Concavity between exact solutions for a cosh-type well on the line

(a) A particle on the line has H = −d²/dx² + V with V = (9/4) cosh⁴x − (33/4) cosh²x (ħ²/2m = 1). E₀ is its lowest energy. Enclose E₀ using nearby potentials whose lowest states are known in closed form.
(b) As in (a), with V = 4 cosh⁴x − 12 cosh²x.
(c) As in (a), with V = 9 cosh⁴x − 21 cosh²x.

Bounds, including those on roots, are rounded outwards (lower ones down, upper ones up). Gaps and percentages come from the rounded numbers as printed.

(a) The ground state has no node, so work among even states. Put y = sech²x ∈ (0, 1], so that y′ = −2y tanh x, tanh²x = 1 − y and V = 9/(4y²) − 33/(4y).

Let λ be the coefficient of 1/y in V, here −33/4. The lowest level E(λ) is a minimum of linear functions, so it is concave. With φ = e^(−(3/4)cosh²x),
  Hφ = [(λ + 21/4)/y − 3/2]φ
  H((1/y)φ) = [(λ + 45/4)/y² − 23/(2y) + 2]φ
  H((1/y²)φ) = [(λ + 69/4)/y³ − 59/(2y²) + 12/y]φ
At λ = −6N − 21/4, H keeps polynomials of degree N in 1/y, times φ. The N + 1 eigenfunctions so found have at most N nodes in x > 0, so they are the lowest.

N = 0, λ = −21/4: E = −3/2.

N = 1, λ = −45/4: the matrix [[−3/2, 2], [−6, −23/2]] has the characteristic polynomial E² + 13E + 117/4, with lowest root −13/2 − √13, between −10.1056 and −10.1055.

N = 2, λ = −69/4: the matrix [[−3/2, 2, 0], [−12, −23/2, 12], [0, −6, −59/2]] has the characteristic polynomial E³ + 85E²/2 + 1987E/4 + 10599/8, with lowest root between −24.3038 and −24.3037.

The chord from N = 0 to 1 lies under the curve, so E₀ ≥ (1/2)(−1.5) + (1/2)(−10.1056) ≥ −5.8028. The chord from N = 2 to 1, continued, lies over it: E₀ ≤ (3/2)(−10.1055) − (1/2)(−24.3038) ≤ −3.0063.

A trial state does better. Take ψ = (1 − 2y/3)φ with φ = sech⁴x, so that ψ′/φ = (4y − 4) tanh x. Averaging over the normalized φ², ⟨yⁿ⁺¹⟩/⟨yⁿ⟩ = 2(n + 4)/(2n + 9), so ⟨1/y²⟩ = 35/24, ⟨1/y⟩ = 7/6, ⟨y⟩ = 8/9, ⟨y²⟩ = 80/99 and ⟨y³⟩ = 320/429. Then
  norm = ⟨1 − 4y/3 + 4y²/9⟩ = 1 − 32/27 + 320/891 = 155/891
  kinetic = ⟨16 − 48y + 48y² − 16y³⟩ = 16 − 128/3 + 1280/33 − 5120/429 = 80/429
  potential = ⟨9/(4y²) − 45/(4y) + 12 − 11y/3⟩ = 105/32 − 105/8 + 12 − 88/27 = −953/864
and E₀ ≤ (80/429 − 953/864)/(155/891) < −5.2685.

So −5.8028 ≤ E₀ ≤ −5.2685, a gap of 26% of the zero-point energy (2.06). Numerically (uncertified) E₀ ≈ −5.50000. On the same scale the lower bound misses it by 15%, and the upper bounds −3.0063 and −5.2685 by 121% and 11%.

(b) Put y = sech²x ∈ (0, 1], so that y′ = −2y tanh x, tanh²x = 1 − y and V = 4/y² − 12/y.

Let λ be the coefficient of 1/y in V, here −12. With φ = e^(−cosh²x),
  Hφ = [(λ + 8)/y − 2]φ
  H((1/y)φ) = [(λ + 16)/y² − 14/y + 2]φ
  H((1/y²)φ) = [(λ + 24)/y³ − 34/y² + 12/y]φ
At λ = −8N − 8, H keeps polynomials of degree N in 1/y, times φ.

N = 0, λ = −8: E = −2.

N = 1, λ = −16: the matrix [[−2, 2], [−8, −14]] has the characteristic polynomial E² + 16E + 44, with lowest root −8 − 2√5, between −12.4722 and −12.4721.

N = 2, λ = −24: the matrix [[−2, 2, 0], [−16, −14, 12], [0, −8, −34]] has the characteristic polynomial (E + 18)(E² + 32E + 124), with lowest root −16 − 2√33, between −27.4892 and −27.4891.

The chord from N = 0 to 1 lies under the curve, so E₀ ≥ (1/2)(−2) + (1/2)(−12.4722) ≥ −7.2361. The chord from N = 2 to 1, continued, lies over it: E₀ ≤ (3/2)(−12.4721) − (1/2)(−27.4892) ≤ −4.9635.

A trial state does better. Take ψ = (1 − 3y/4)φ with φ = sech⁵x, so that ψ′/φ = (21y/4 − 5) tanh x. Averaging over the normalized φ², ⟨yⁿ⁺¹⟩/⟨yⁿ⟩ = 2(n + 5)/(2n + 11), so ⟨1/y²⟩ = 21/16, ⟨1/y⟩ = 9/8, ⟨y⟩ = 10/11, ⟨y²⟩ = 120/143 and ⟨y³⟩ = 112/143. Then
  norm = ⟨1 − 3y/2 + 9y²/16⟩ = 1 − 15/11 + 135/286 = 31/286
  kinetic = ⟨25 − 155y/2 + 1281y²/16 − 441y³/16⟩ = 25 − 775/11 + 19215/286 − 3087/143 = 41/286
  potential = ⟨4/y² − 18/y + 81/4 − 27y/4⟩ = 21/4 − 81/4 + 81/4 − 135/22 = −39/44
and E₀ ≤ (41/286 − 39/44)/(31/286) = −425/62 < −6.8548.

So −7.2361 ≤ E₀ ≤ −6.8548, a gap of 19% of the zero-point energy (2.00). Numerically (uncertified) E₀ ≈ −7.00000. On the same scale the lower bound misses it by 12%, and the upper bounds −4.9635 and −6.8548 by 102% and 7.3%.

(c) Put y = sech²x ∈ (0, 1], so that y′ = −2y tanh x, tanh²x = 1 − y and V = 9/y² − 21/y.

Let λ be the coefficient of 1/y in V, here −21. With φ = e^(−(3/2)cosh²x),
  Hφ = [(λ + 15)/y − 3]φ
  H((1/y)φ) = [(λ + 27)/y² − 19/y + 2]φ
  H((1/y²)φ) = [(λ + 39)/y³ − 43/y² + 12/y]φ
At λ = −12N − 15, H keeps polynomials of degree N in 1/y, times φ.

N = 0, λ = −15: E = −3.

N = 1, λ = −27: the matrix [[−3, 2], [−12, −19]] has the characteristic polynomial E² + 22E + 81, with lowest root −11 − 2√10, between −17.3246 and −17.3245.

N = 2, λ = −39: the matrix [[−3, 2, 0], [−24, −19, 12], [0, −12, −43]] has the characteristic polynomial E³ + 65E² + 1195E + 4947, with lowest root between −34.578 and −34.5779.

The chord from N = 0 to 1 lies under the curve, so E₀ ≥ (1/2)(−3) + (1/2)(−17.3246) ≥ −10.1623. The chord from N = 2 to 1, continued, lies over it: E₀ ≤ (3/2)(−17.3245) − (1/2)(−34.578) ≤ −8.6977.

A trial state does better. Take ψ = (1 − 3y/4)φ with φ = sech⁶x, so that ψ′/φ = (6y − 6) tanh x. Averaging over the normalized φ², ⟨yⁿ⁺¹⟩/⟨yⁿ⟩ = 2(n + 6)/(2n + 13), so ⟨1/y²⟩ = 99/80, ⟨1/y⟩ = 11/10, ⟨y⟩ = 12/13, ⟨y²⟩ = 56/65 and ⟨y³⟩ = 896/1105. Then
  norm = ⟨1 − 3y/2 + 9y²/16⟩ = 1 − 18/13 + 63/130 = 1/10
  kinetic = ⟨36 − 108y + 108y² − 36y³⟩ = 36 − 1296/13 + 6048/65 − 32256/1105 = 36/221
  potential = ⟨9/y² − 69/(2y) + 585/16 − 189y/16⟩ = 891/80 − 759/20 + 585/16 − 567/52 = −15/13
and E₀ ≤ (36/221 − 15/13)/(1/10) = −2190/221 < −9.9095.

So −10.1623 ≤ E₀ ≤ −9.9095, a gap of 11% of the zero-point energy (2.25). Numerically (uncertified) E₀ ≈ −10.00000. On the same scale the lower bound misses it by 7.2%, and the upper bounds −8.6977 and −9.9095 by 58% and 4.0%.